Casimir inequalities for the spin-(1, ½, 1) Heisenberg double comb

Each cell n ∈ ℤ has spins aₙ, bₙ and cₙ of lengths 1, ½ and 1 (ħ = 1), and

H = Σₙ [bₙ·bₙ₊₁ − aₙ·bₙ − bₙ·cₙ].

Bound the ground-state energy per cell, e, in exact rationals by adding angular momenta.

Bounds and percentage ranges are rounded outwards (lower ends down, upper ends up). The gap and percentages come from the printed bounds.

Averaged over n, let x = ⟨bₙ·bₙ₊₁⟩ and y = ⟨aₙ·bₙ + bₙ·cₙ⟩/2, so that e = x − 2y. A block here is two groups of spins, with one coupling inside each and one between them. The pairs in a group of total length A add up to [A(A + 1) − Σs(s + 1)]/2, and groups of lengths A ≥ B have a scalar product in [−B(A + 1), AB]. A block's lowest level, averaged over its images under the lattice's symmetries, is a linear inequality on the means, and a linear program combines these.

Single bonds give x ≥ −3/4 and y ≤ 1/2, so e ≥ −3/4 − 1 = −7/4 = −1.75.

Blocks of three spins:
- b₂·(b₁ + b₃) ≥ −½×(1 + 1), so x ≥ −1/2 (the last optimum had −3/4).
Then e = x − 2y ≥ −1/2 − 1 = −3/2 = −1.5. An optimal point is x = −1/2, y = 1/2. Such blocks of four, five or six gain nothing in x and y alone.

All two-group blocks of up to six among seven consecutive spins (ordered a₁, b₁, c₁, a₂, …), with 10 unknowns, stay at −3/2.

From above, take products of blocks in which two groups at full length are coupled to their least total spin. The projection theorem gives the moments, and a bond between blocks has their product. Periods of 1, 2 and 3 cells were searched.
- Single spins, repeated every two cells: point a₁, b₁, c₁ up and a₂, b₂, c₂ down. Then x = −1/4 and y = 1/2, so e ≤ −5/4 = −1.25.
- Pairs: nothing lower was found.
- Up to five spins: nothing lower was found.

Numerically, locally translation-invariant density matrices on 8 spins certify e ≥ −1.346 (0.7 s for the best cluster tried), and a matrix-product state of bond dimension 32 certifies e ≤ −1.320 (2 s). The gap between the rational bounds −3/2 and −5/4 is 0.250, about 19% of |e| ≈ 1.320. By the numerical bounds, the rational lower bound's own error is 61 to 72% of that gap.

The matrix-product state has x = −0.347 and y = 0.487 (uncertified). Its excess over −3/2 is the sum of each inequality's slack times its multiplier:

inequality | slack | multiplier | product
x ≥ −1/2 | 0.153 | 1 | 0.153
y ≤ 1/2 | 0.013 | 2 | 0.026

These products, from the rounded means, add up to 0.179.